Temple's bound for LiH₅⁷⁺ as a piece of the body-centred cubic lattice

Nuclei 1–6, of charges 1, 1, 3, 1, 1, 1, are fixed at (0,1,0), (1,0,1), (2,1,0), (2,3,2), (3,2,1) and (3,2,3), in units of 0.8/√3. An electron in ℝ³, at distances r₁, …, r₆ from them, has H = −½Δ − 1/r₁ − 1/r₂ − 3/r₃ − 1/r₄ − 1/r₅ − 1/r₆ in atomic units. We enclose its ground energy E from a trial function's mean ⟨H⟩ and variance σ².

Bounds are rounded outwards (lower ones down, upper ones up), and gaps come from the printed numbers. Each basis's ⟨H⟩ and Eckart's numerator are rounded up, and ρ and Eckart's denominator down.

The point group is C₁, and no two sites are equivalent. The distances, which the sums use unrounded, are
site | to 1 | to 2 | to 3 | to 4 | to 5 | to 6 | others' charge/distance, summed | ⟨H⟩ in its 1s orbital
1 | 0 | 0.8 | 0.924 | 1.6 | 1.53 | 2.01 | 6.27 | −5.16
2 | 0.8 | 0 | 0.8 | 1.53 | 1.31 | 1.6 | 7.04 | −5.45
3 | 0.924 | 0.8 | 0 | 1.31 | 0.8 | 1.53 | 5.00 | −9.41
4 | 1.6 | 1.53 | 1.31 | 0 | 0.8 | 0.8 | 6.07 | −5.13
5 | 1.53 | 1.31 | 0.8 | 0.8 | 0 | 0.924 | 7.50 | −5.65
6 | 2.01 | 1.6 | 1.53 | 0.8 | 0.924 | 0 | 5.41 | −4.81

If ρ is at most the next level, then ⟨(H−E)(H−ρ)⟩ ≥ 0, so E ≥ ⟨H⟩ − σ²/(ρ − ⟨H⟩) once ⟨H⟩ < ρ. Birman–Schwinger with N Sturmian shells on each of the 6 sites and a bounded tail certifies these floors under the first three levels:
N | lowest | second | third | time
2 | −11.4 | −7.20 | −6.82 | 30 ms
4 | −9.88 | −6.31 | −5.74 | 60 ms
6 | −9.69 | −6.23 | −5.63 | 0.2 s
8 | −9.635 | −6.207 | −5.602 | 1.6 s
So take ρ = −6.21.

As a first trial function u, add up
e^(−8r₁²);
e^(−8r₂²);
3e^(−r₃²) + 10e^(−8r₃²);
e^(−8r₅²).
With T = −½Δ and V = T − H, normalized u has ⟨T⟩ = 4.03, ⟨V⟩ = 13.17, ‖Tu‖² = 56.1, 2⟨Tu,Vu⟩ = 179.7 and ⟨V²⟩ = 234.7. So ⟨H⟩ is in [−9.14, −9.13] and σ² = ‖Hu‖² − ⟨H⟩² ≈ 56.1 − 179.7 + 234.7 − 83.4, from unrounded integrals, is at most 27.7, which gives E ≥ −9.14 − 27.7/2.92 ≥ −18.7.

Now give each site Gaussians with exponents 0.2×2.5ʲ, j = 0–31 for s, 1–10 for p, 1–6 for d and 2–4 for f; the interval integrals take 16 s. Temple uses the Ritz vector, and Lehmann's bound is Temple's maximized over the basis, which grows in j or in angular momentum, whichever gives the smaller σ². The split is the percentage of σ² within 0.04 of a site, from 0.04 to 0.4, and beyond 0.4 (uncertified).
basis | size | ⟨H⟩ | σ² ≤ | split | Temple | Lehmann | its gap/(−E)
s, j≤3 | 24 | −9.111 | 21.1 | 37/53/10 | −16.39 | −12.81 | 39%
s, j≤6 | 42 | −9.519 | 15.8 | 84/14/2 | −14.30 | −11.70 | 23%
s, j≤10 | 66 | −9.533 | 3.60 | 85/6/9 | −10.62 | −10.39 | 8.9%
s, j≤15 | 96 | −9.533 | 0.841 | 38/25/37 | −9.79 | −9.77 | 2.5%
sp, j≤15 | 276 | −9.5875 | 0.333 | 94/2/4 | −9.687 | −9.666 | 0.82%
sp, j≤20 | 306 | −9.5875 | 0.0527 | 61/15/24 | −9.604 | −9.603 | 0.16%
sp, j≤25 | 336 | −9.58758 | 0.0239 | 14/34/52 | −9.5947 | −9.5941 | 0.068%
spd, j≤25 | 516 | −9.58844 | 0.00476 | 71/16/13 | −9.5899 | −9.5898 | 0.014%
spd, j≤31 | 552 | −9.588442 | 0.00173 | 20/44/36 | −9.58896 | −9.58885 | 0.0043%
spdf, j≤31 | 678 | −9.588461 | 0.000458 | 51/22/27 | −9.58860 | −9.58858 | 0.0012%
In the last row Temple's bound is 0.000458/3.38 ≈ 0.00014 under ⟨H⟩, and beats the Sturmian floor −9.635.

Raising the top exponent from 186265 to 1.8×10⁷ divides σ² by 6.3 and lifts Temple's bound by 0.083, while the unrounded ⟨H⟩ moves by 6×10⁻⁸. A missing cusp costs variance in proportion to (charge × ψ)² at the site. The best ψ has |ψ| = 0.29 at {1}, |ψ| = 0.45 at {2}, |ψ| = 2.9 at {3}, |ψ| = 0.14 at {4}, |ψ| = 0.47 at {5} and |ψ| = 0.072 at {6}, which, counting every site, predicts shares of <1%, <1%, 99%, <1%, <1% and <1%; within 0.04 of the sites, the row sp, j≤15 has <1%, <1%, 99%, <1%, <1% and <1%. In the row s, j≤6, Lehmann's vector cuts Temple's error, measured from −9.588461, 2.2-fold although only 56% of it is the wanted state; 34% is the last row's second Ritz state, at −6.19.

Leaving out some of the 678 functions moves the two unrounded bounds as follows:
left out | ⟨H⟩ rises by | Lehmann falls by
j>10 | 5.9×10⁻⁵ | 0.27
exponents up to 0.5 | 1.6×10⁻⁵ | 4.8×10⁻⁵
p | 0.0013 | 0.013
d | 0.00044 | 0.0028
f | 1.9×10⁻⁵ | 0.00027
those on {1} | 0.00097 | 0.0081
those on {2} | 0.0018 | 0.021
those on {3} | 0.38 | 0.45
those on {4} | 0.00016 | 0.00049
those on {5} | 0.0021 | 0.0057
those on {6} | 5.9×10⁻⁵ | 0.00020

With ρ = −7.2 from N = 2, Temple's last gap would be 0.00019 in place of 0.00014. Lehmann's method with two levels under ρ = −5.61 gives E ≥ −9.58857. Its floor for the second level, with the second Ritz value, puts that level in [−6.19292, −6.19268], which is [3.39554, 3.39589] above E. By Eckart's inequality, at most (⟨H⟩ − E)/(ρ − E) ≤ 0.00011/3.37 ≤ 3.3×10⁻⁵ of the last Ritz vector's squared norm lies outside the true state. Altogether −9.58857 ≤ E ≤ −9.588461.